Ising trimerized chain, with J₁, J₂, J₃ and h

Each cell of an infinite trimerized chain has spins a, b and c, each ±1. A prime marks a spin of the previous cell. The energy is the sum over cells of w = J₁(ab + bc) + J₂ac′ + J₃ac − h(a + b + c). Bound the least energy per cell, E₀, over all sequences, for (J₁, J₂, J₃, h) = (3, 3, 1, 3), (5, 2, 1, 6) and (−2, 2, 3, 13).

A sequence is a walk v → v′ on 8 states, the last cell, and w(x) is the cost of appending x. For any function u, u(v′) − u(v) telescopes, so E₀ ≥ min [w + u(v′) − u(v)] over all steps. Any cycle's mean cost is an upper bound, and the best u reaches the minimum mean cycle.

For (3, 3, 1, 3), no step is cheaper than appending +−+ to ++−, so E₀ ≥ −6 − 3 + 1 − 3 = −11. Howard's policy iteration chooses one step p from each state, at first the cheapest. It keeps the best cycle, reroutes the states that miss it, and solves u(v) = w − (cycle mean) + u(v′) along p. The next round takes the steps of least w + u(v′). The table gives each round's p, after rerouting, and its u.

v | w(+++) | w(++−) | w(+−+) | w(+−−) | w(−++) | w(−+−) | w(−−+) | w(−−−) | p₁ | u₁ | p₂ | u₂
+++ | 1 | −1 | −5 | 5 | −7 | −5 | −1 | 13 | −++ | 0 | −+− | 0
++− | −5 | −7 | −11 | −1 | −1 | 1 | 5 | 19 | +−+ | −4 | +−+ | −3
+−+ | 1 | −1 | −5 | 5 | −7 | −5 | −1 | 13 | −++ | 0 | −+− | 0
+−− | −5 | −7 | −11 | −1 | −1 | 1 | 5 | 19 | +−+ | −4 | +−+ | −3
−++ | 1 | −1 | −5 | 5 | −7 | −5 | −1 | 13 | −++ | 0 | −+− | 0
−+− | −5 | −7 | −11 | −1 | −1 | 1 | 5 | 19 | +−+ | −4 | +−+ | −3
−−+ | 1 | −1 | −5 | 5 | −7 | −5 | −1 | 13 | −++ | 0 | −+− | 0
−−− | −5 | −7 | −11 | −1 | −1 | 1 | 5 | 19 | +−+ | −4 | +−+ | −3

Gaps are relative to the full range of the energy per cell, from the minimum to the maximum mean cycle, 27.
Round 1: repeating (−++) gives E₀ ≤ −7. A worst step, +++ → −+−, gives E₀ ≥ −5 − 4 = −9, a gap of 7.4%.
Round 2: repeating (−+− +−+) gives E₀ ≤ −8. Take u = u₂. Then no excess Δ = w + u(v′) − u(v) + 8 is negative:

v | u | Δ(+++) | Δ(++−) | Δ(+−+) | Δ(+−−) | Δ(−++) | Δ(−+−) | Δ(−−+) | Δ(−−−)
+++ | 0 | 9 | 4 | 3 | 10 | 1 | 0 | 7 | 18
++− | −3 | 6 | 1 | 0 | 7 | 10 | 9 | 16 | 27
+−+ | 0 | 9 | 4 | 3 | 10 | 1 | 0 | 7 | 18
+−− | −3 | 6 | 1 | 0 | 7 | 10 | 9 | 16 | 27
−++ | 0 | 9 | 4 | 3 | 10 | 1 | 0 | 7 | 18
−+− | −3 | 6 | 1 | 0 | 7 | 10 | 9 | 16 | 27
−−+ | 0 | 9 | 4 | 3 | 10 | 1 | 0 | 7 | 18
−−− | −3 | 6 | 1 | 0 | 7 | 10 | 9 | 16 | 27

Δ vanishes along −+− → +−+ → −+−, which repeats (+−+ −+−), so E₀ = J₃ − 2J₁ − J₂ = −8. No other cycle ties. A cheapest fault, …(+−+ −+−) ++− +−+ −+− (+−+ −+−)…, pays 1 on −+− → ++−. Now vary h ≥ 0 alone. As E₀ is concave, certificates at the crossings and limits (not shown) prove the whole table.

a ground state | E₀ | range
(+−+ −+−) | −8 | 0 ≤ h ≤ 4
(++−) | −4 − h | 4 ≤ h ≤ 7
(+++) | 10 − 3h | h ≥ 7

For (5, 2, 1, 6), no step is cheaper than appending +−+ to ++−, so E₀ ≥ −10 − 2 + 1 − 6 = −17.

v | w(+++) | w(++−) | w(+−+) | w(+−−) | w(−++) | w(−+−) | w(−−+) | w(−−−) | p₁ | u₁
+++ | −5 | −5 | −13 | 7 | −9 | −5 | 3 | 27 | +−+ | 0
++− | −9 | −9 | −17 | 3 | −5 | −1 | 7 | 31 | +−+ | −4
+−+ | −5 | −5 | −13 | 7 | −9 | −5 | 3 | 27 | +−+ | 0
+−− | −9 | −9 | −17 | 3 | −5 | −1 | 7 | 31 | +−+ | −4
−++ | −5 | −5 | −13 | 7 | −9 | −5 | 3 | 27 | +−+ | 0
−+− | −9 | −9 | −17 | 3 | −5 | −1 | 7 | 31 | +−+ | −4
−−+ | −5 | −5 | −13 | 7 | −9 | −5 | 3 | 27 | +−+ | 0
−−− | −9 | −9 | −17 | 3 | −5 | −1 | 7 | 31 | +−+ | −4

Round 1: repeating (+−+) gives E₀ ≤ −13. Take u = u₁. Then no excess Δ = w + u(v′) − u(v) + 13 is negative:

v | u | Δ(+++) | Δ(++−) | Δ(+−+) | Δ(+−−) | Δ(−++) | Δ(−+−) | Δ(−−+) | Δ(−−−)
+++ | 0 | 8 | 4 | 0 | 16 | 4 | 4 | 16 | 36
++− | −4 | 8 | 4 | 0 | 16 | 12 | 12 | 24 | 44
+−+ | 0 | 8 | 4 | 0 | 16 | 4 | 4 | 16 | 36
+−− | −4 | 8 | 4 | 0 | 16 | 12 | 12 | 24 | 44
−++ | 0 | 8 | 4 | 0 | 16 | 4 | 4 | 16 | 36
−+− | −4 | 8 | 4 | 0 | 16 | 12 | 12 | 24 | 44
−−+ | 0 | 8 | 4 | 0 | 16 | 4 | 4 | 16 | 36
−−− | −4 | 8 | 4 | 0 | 16 | 12 | 12 | 24 | 44

Δ vanishes along +−+ → +−+, which repeats (+−+), so E₀ = J₂ + J₃ − 2J₁ − h = −13. No other cycle ties. A cheapest fault, …(+−+) ++− +−+ (+−+)…, pays 4 on +−+ → ++−. Now vary h ≥ 0 alone.

a ground state | E₀ | range
(+−+ −+−) | −11 | 0 ≤ h ≤ 4
(+−+) | −7 − h | 4 ≤ h ≤ 10
(+++) | 13 − 3h | h ≥ 10

For (−2, 2, 3, 13), no step is cheaper than appending +++ to ++−, so E₀ ≥ −4 − 2 + 3 − 39 = −42.

v | w(+++) | w(++−) | w(+−+) | w(+−−) | w(−++) | w(−+−) | w(−−+) | w(−−−) | p₁ | u₁
+++ | −38 | −14 | −4 | 12 | −18 | 18 | 8 | 36 | +++ | 0
++− | −42 | −18 | −8 | 8 | −14 | 22 | 12 | 40 | +++ | −4
+−+ | −38 | −14 | −4 | 12 | −18 | 18 | 8 | 36 | +++ | 0
+−− | −42 | −18 | −8 | 8 | −14 | 22 | 12 | 40 | +++ | −4
−++ | −38 | −14 | −4 | 12 | −18 | 18 | 8 | 36 | +++ | 0
−+− | −42 | −18 | −8 | 8 | −14 | 22 | 12 | 40 | +++ | −4
−−+ | −38 | −14 | −4 | 12 | −18 | 18 | 8 | 36 | +++ | 0
−−− | −42 | −18 | −8 | 8 | −14 | 22 | 12 | 40 | +++ | −4

Round 1: repeating (+++) gives E₀ ≤ −38. Take u = u₁. Then no excess Δ = w + u(v′) − u(v) + 38 is negative:

v | u | Δ(+++) | Δ(++−) | Δ(+−+) | Δ(+−−) | Δ(−++) | Δ(−+−) | Δ(−−+) | Δ(−−−)
+++ | 0 | 0 | 20 | 34 | 46 | 20 | 52 | 46 | 70
++− | −4 | 0 | 20 | 34 | 46 | 28 | 60 | 54 | 78
+−+ | 0 | 0 | 20 | 34 | 46 | 20 | 52 | 46 | 70
+−− | −4 | 0 | 20 | 34 | 46 | 28 | 60 | 54 | 78
−++ | 0 | 0 | 20 | 34 | 46 | 20 | 52 | 46 | 70
−+− | −4 | 0 | 20 | 34 | 46 | 28 | 60 | 54 | 78
−−+ | 0 | 0 | 20 | 34 | 46 | 20 | 52 | 46 | 70
−−− | −4 | 0 | 20 | 34 | 46 | 28 | 60 | 54 | 78

Δ vanishes along +++ → +++, which repeats (+++), so E₀ = 2J₁ + J₂ + J₃ − 3h = −38. No other cycle ties. A cheapest fault, …(+++) ++− +++ (+++)…, pays 20 on +++ → ++−. Now vary h ≥ 0 alone.

a ground state | E₀ | range
(++−) | −5 − h | 0 ≤ h ≤ 3
(+++) | 1 − 3h | h ≥ 3